Choosing moments to bound the energy of a sawtooth ring of 4 triangles in the Hubbard model

The eight sites have one orbital each, and the 12 bonds are 1–2–3–4, 1–4, 1–5, 1–6, 2–5, 2–7, 3–7, 3–8, 4–6 and 4–8. The Hamiltonian is H = −t Σ hᵢⱼ + Σ εᵢnᵢ + U Σ nᵢ↑nᵢ↓, where hᵢⱼ = Σσ (c†ᵢσ cⱼσ + h.c.) hops along a bond. Here t = 1 and U = 4, so energies are in units of t. The site energy εᵢ is 1 on sites 5, 6, 7 and 8, and 0 elsewhere.

E₀ is the lowest energy of this finite lattice model with six electrons. Which of 12 families of constraints raise a lower bound on it most cheaply?

Bounds are rounded outwards (lower ones down, upper ones up), and in the table of candidates, shares between 1.5% and 2% are rounded down. Unless stated otherwise, gaps and percentages come from the printed numbers.

The one-electron levels are −3, −1 (twice), 1 and 2 (four times), so six free electrons close a shell below a gap of 2.000, at a total of −10.00. With the interaction, the best determinant found, which breaks spin symmetry with |n↑ − n↓| up to 0.13, gives E₀ ≤ −5.04843, and a Lanczos vector of spin 0 over 3136 determinants gives E₀ ≤ −6.21764. Their difference, 1.16921, serves as the correlation energy.

A ground state makes the matrix ⟨A†B⟩ positive semidefinite for A, B in any list of operators, and has ⟨A†(Σnᵢ − 6)⟩ = 0, so the least ⟨H⟩ under these conditions is a lower bound. The first list has 1, cᵢσ, nᵢ, nᵢ↑nᵢ↓, cᵢ↑cᵢ↓, the spins Sᵢ and their adjoints. Averaging over spin rotations and the eight permutations of the sites that preserve H leaves 42 unknown moments, and the bound is −9.95249. No state has the optimal moments found. They make site 1 empty, single and double with probabilities p₀ = 0.000, p₁ = 1.000 and p₂ = 0.000, for which Cauchy–Schwarz limits √(⟨h₁₂⟩² + ⟨h₁₄⟩² + ⟨h₁₅⟩² + ⟨h₁₆⟩²) to √(8p₁)(√p₀ + √p₂) = 0.00, yet they have √(0.776² + 0.776² + 1.106² + 1.106²) = 1.91.

At site 1 the equations of motion are
  [c₁↑, H] = −c₂↑ − c₄↑ − c₅↑ − c₆↑ + 4n₁↓c₁↑,
  [n₁↓c₁↑, H] = 4n₁↓c₁↑ − (n₁↓c₂↑ − S⁻₁c₂↓ + c†₂↓c₁↑c₁↓) − (n₁↓c₄↑ − S⁻₁c₄↓ + c†₄↓c₁↑c₁↓) − (n₁↓c₅↑ − S⁻₁c₅↓ + c†₅↓c₁↑c₁↓) − (n₁↓c₆↑ − S⁻₁c₆↓ + c†₆↓c₁↑c₁↓).
They suggest some of these 12 candidates, each taken together with adjoints, spin-rotated images and i ↔ j:
- Hubbard operators: nᵢ↓cᵢ↑ on the 8 sites
- bond hops: c†ᵢσ cⱼσ′ on the 12 bonds
- bond pairs: cᵢσ cⱼσ′ on the 12 bonds
- spin-dressed electrons: Sᶻᵢcⱼ↑ + S⁻ᵢcⱼ↓ on the 12 bonds
- charge-dressed electrons: nᵢcⱼ↑ on the 12 bonds
- pair-dressed holes: c†ⱼ↓cᵢ↑cᵢ↓ on the 12 bonds
- spin-3/2 operators: S⁺ᵢcⱼ↓ on the 12 bonds
- distant charge dressings: nᵢcₖ↑ on the 14 pairs i, k two bonds apart
- distant pairs: cᵢσ cₖσ′ on the 14 pairs i, k two bonds apart
- three-site operators: the spin-½ parts of c†cc, one factor per site, on the 20 connected triples
- three-site density matrices: ρ ⪰ 0 on the 20 connected triples
- stationarity conditions: ⟨[H, A†B]⟩ = 0, true of any eigenstate, for A and B of the form cᵢ↑ or nᵢ↓cᵢ↑

Each round tries every candidate left. The table gives the share of the remaining gap that it closes, and in brackets the moments that it adds. Of those that close at least 2% and a third of the round's largest share, the best per added moment is kept. A row ends when its family is kept. We stop after six rounds. Figures for sets whose bounds aren't printed use unrounded values.

candidate | round 1 | round 2 | round 3 | round 4 | round 5 | round 6
Hubbard operators | 89% (14)
bond hops | 76% (71) | 7% (68) | 6% (57) | 1.7% (48) | 0.4% (43) | 0.2% (4)
bond pairs | 38% (37) | 0% (34) | 0% (29) | 0% (24) | 3% (18) | 1% (0)
spin-dressed electrons | 0% (61) | 57% (71)
charge-dressed electrons | 45% (60) | 31% (70) | 31% (107)
pair-dressed holes | 47% (57) | 18% (72) | 20% (108) | 37% (145)
spin-3/2 operators | 0% (53) | 0% (49) | 4% (22) | 1.6% (22) | 0.4% (22) | 0% (15)
distant charge dressings | 4% (76) | 15% (87) | 8% (147) | 23% (128) | 16% (169) | 30% (223)
distant pairs | 3% (48) | 0% (44) | 1% (44) | 1% (44) | 3% (35) | 0% (13)
three-site operators | 0% (569) | 31% (653) | 60% (781) | 70% (821) | 78% (849)
three-site density matrices | 77% (206) | 38% (194) | 27% (160) | 22% (128) | 21% (95) | 11% (91)
stationarity conditions | 0% (12) | 11% (10) | 1% (10) | 1% (10) | 7% (0) | 8% (0)

round | added | moments | largest block | seconds for the kept set | E₀ ≥ | gap/correlation energy
1 | Hubbard operators | 56 | 6 | 0.04 | −6.62978 | 35%
2 | spin-dressed electrons | 127 | 12 | 0.1 | −6.39474 | 15%
3 | charge-dressed electrons | 234 | 18 | 0.3 | −6.33906 | 10%
4 | pair-dressed holes | 379 | 24 | 0.6 | −6.29461 | 6.6%
5 | three-site operators | 1228 | 54 | 7.8 | −6.23493 | 1.5%
6 | distant charge dressings | 1451 | 60 | 15 | −6.22969 | 1.0%

The spin-dressed electrons work together with the Hubbard operators: they raise the bound by under 0.001 in round 1, but by 0.23504 in round 2. Once the Hubbard operators are in, the gain from three-site density matrices falls from 2.873 to 0.156. Leaving one family out of the final set multiplies its gap by 4.4 (Hubbard operators), 4.9 (spin-dressed electrons), 2.4 (charge-dressed electrons), 2.0 (pair-dressed holes), 5.4 (three-site operators) and 1.43 (distant charge dressings).

Here are some uncertified moments of the optima found, beside the symmetry-averaged trial state's. Spin correlations are left out where the energy needn't fix them yet.

moment | round 1 | round 2 | round 6 | trial state
⟨n₁⟩ | 0.842 | 0.872 | 0.884 | 0.885
⟨n₅⟩ | 0.658 | 0.628 | 0.616 | 0.615
⟨n₁↑n₁↓⟩ | 0.084 | 0.110 | 0.120 | 0.121
⟨n₅↑n₅↓⟩ | 0.024 | 0.028 | 0.032 | 0.032
⟨h₁₂⟩ | 0.683 | 0.700 | 0.692 | 0.691
⟨h₁₅⟩ | 1.033 | 1.039 | 1.044 | 1.047
⟨S₁·S₂⟩ | – | −0.072 | −0.062 | −0.061
⟨S₁·S₅⟩ | – | −0.179 | −0.179 | −0.179

The mean occupations per one-electron orbital, each rounded on its own, are:

level | round 1 | round 2 | round 6 | trial state
−3.000 | 1.937 | 1.931 | 1.916 | 1.916
−1.000 | 1.696 | 1.796 | 1.833 | 1.839
1.000 | 0.498 | 0.168 | 0.077 | 0.069
2.000 | 0.043 | 0.077 | 0.085 | 0.085

With the multipliers checked in interval arithmetic, the families kept give −6.22969 ≤ E₀ ≤ −6.21764. For other values of U, here is the bracket with the first list and Hubbard operators, and the share of it that one more family closes.

U | −8 | −2 | 1 | 2 | 8 | 16
E₀ ≤ | −26.681 | −13.064 | −8.776 | −7.749 | −4.555 | −3.331
E₀ ≥ | −27.166 | −13.169 | −8.806 | −7.864 | −5.474 | −4.429
bond hops | 0% | 0% | 0% | 0% | 12% | 1%
bond pairs | 0% | 0% | 0% | 0% | 0% | 0%
spin-dressed electrons | 28% | 41% | 49% | 51% | 59% | 53%
charge-dressed electrons | 57% | 30% | 23% | 24% | 33% | 21%
pair-dressed holes | 23% | 9% | 11% | 13% | 13% | 4%
spin-3/2 operators | 0% | 0% | 0% | 0% | 0% | 0%
distant charge dressings | 6% | 2% | 8% | 10% | 14% | 7%
distant pairs | 0% | 0% | 0% | 0% | 0% | 0%
three-site operators | 23% | 44% | 41% | 36% | 24% | 12%
three-site density matrices | 29% | 11% | 20% | 25% | 44% | 34%
stationarity conditions | 1% | 0.2% | 0.4% | 2% | 11% | 5%